A moment hierarchy for Cr₁₆ as an octagonal antiprism

All 16 sites are Cr³⁺ (s = 3/2). H = Σ J Sᵢ·Sⱼ over 32 bonds (model values, cm⁻¹):
J = 20 on 1–2, 1–8, 2–3, 3–4, 4–5, 5–6, 6–7, 7–8, 9–10, 9–16, 10–11, 11–12, 12–13, 13–14, 14–15, 15–16
J = 16 on 1–9, 1–10, 2–10, 2–11, 3–11, 3–12, 4–12, 4–13, 5–13, 5–14, 6–14, 6–15, 7–15, 7–16, 8–9, 8–16
It has 4.3×10⁹ states and 32 site symmetries. Enclose its ground-state energy E₀.

Bounds are rounded outwards (lower ones down, upper ones up), and μ is rounded up. Gaps and percentages come from the printed bounds.

Luttinger–Tisza. The matrix J has det(x − J) = (x + 40)²(x − 8)(x − 72)(x² − 512)²(x⁴ − 2624x² − 40960x − 48128)². Its lowest eigenvalue is about −40.530 (2-fold), so J + μ ⪰ 0 for μ = 40.54. Then H + ½Σ μSᵢ² is a sum of squares, and E₀ ≥ −½Σ μ s(s+1) = −½(16×40.54×3.75) ≥ −1216.20. With s² instead, unentangled states have ⟨H⟩ ≥ −729.72.

Or split H into solvable pieces and their symmetry images, and add up the minima. S(A) sums the spins on the sites A:
  6 S₁·S(2,8) ≥ −6×(3/2)×(3 + 1) = −36 [16 images]
  4 S(1,2,10)² ≥ 4×(1/2)×(3/2) = 3 [16 images]
Pairs in several pieces get their full J: 8 + 2×6 = 20 on 1–2; 2×8 = 16 on 1–9 (and pairs equivalent by symmetry). Subtract the squares' s(s+1) terms, 192×3.75 = 720. So E₀ ≥ −16×36 + 16×3 − 720 = −1248. Luttinger–Tisza's optimum would make 4 S(1,2,10)² ≈ 0.8, below its minimum.

Matrix-product states of spin 0 keeping 10, 30, 100 and 300 multiplets (16 s) certify E₀ ≤ −912.92, −933.74, −940.86 and −941.66. From below, minimize ⟨H⟩ over moments that obey ⟨O†O⟩ ≥ 0 for O in a growing span of operators, and two commutator conditions that any ground state meets. Quadratics are Sᵢ·Sⱼ, Sᵢ×Sⱼ and the symmetric traceless tensors SᵢᵃSⱼᵇ (also with i = j). Gaps are relative to the best trial energy, −941.66:
  the identity and the 16 spins, which is Luttinger–Tisza with the best μ (8 moments, <0.1 s): E₀ ≥ −1215.91, gap 29%
  + quadratics on the 32 bonds (90 moments, 0.1 s): E₀ ≥ −977.35, gap 3.8%
  + quadratics on 64 pairs within distance 2 (210 moments, 0.2 s): E₀ ≥ −971.63, gap 3.2%
  + quadratics on all 120 pairs (284 moments, 0.5 s): E₀ ≥ −966.40, gap 2.6%
  + ⟨[H, Sᵢ·Sⱼ×Sₖ]⟩ = 0 (284 moments, 0.4 s): E₀ ≥ −965.89, gap 2.6%
  + ⟨[O†, [H, O]]⟩ ≥ 0 (284 moments, 2 s): E₀ ≥ −961.19, gap 2.1%
  + Sᵢ(Sⱼ·Sₖ) and Sᵢ·Sⱼ×Sₖ on connected sites (1345 moments, 6 s): E₀ ≥ −950.75, gap 0.97%
So −59.422 ≤ E₀/16 ≤ −58.853. Entanglement gains at least −729.72 + 941.66 = 211.94 cm⁻¹, and the enclosure's width, 9.09, is 4.3% of that.

The quadratics gain 249.51 in reaching −966.40. That bound falls to −991.31 (10% of the gain lost) without Sᵢ·Sⱼ, falls to −1136.71 (68% of the gain lost) without Sᵢ×Sⱼ and falls to −966.87 (under 1% of the gain lost) without the tensors.

Uncertified mean ⟨Sᵢ·Sⱼ⟩ in the last relaxation (trial state in brackets), for 104 of the 120 pairs:
  distance 1: −2.69 (−2.75) on 16 pairs like 1–2, −0.35 (−0.25) on 16 pairs like 1–9
  distance 2: 1.52 (1.70) on 16 pairs like 1–3, 0.62 (0.40) on 16 pairs like 1–11
  distance 3: −1.08 (−1.43) on 16 pairs like 1–4, −0.53 (−0.30) on 16 pairs like 1–12
  distance 4: 0.89 (1.28) on 8 pairs like 1–5
The pieces' gap of 33% arises as the trial state's unrounded correlations give 6 S₁·S(2,8) ≈ −33.0 against −36 and 4 S(1,2,10)² ≈ 19 against 3.

With ⟨H⟩ at most the trial energy, quadratics and commutators certify that in any ground state ⟨Sᵢ·Sⱼ⟩, averaged over the 16 pairs like 1–9, is in [−0.98, −0.11], out of [−3.75, 2.25]. Likewise S(S+1) ≤ 5.8, so the total spin is at most 1.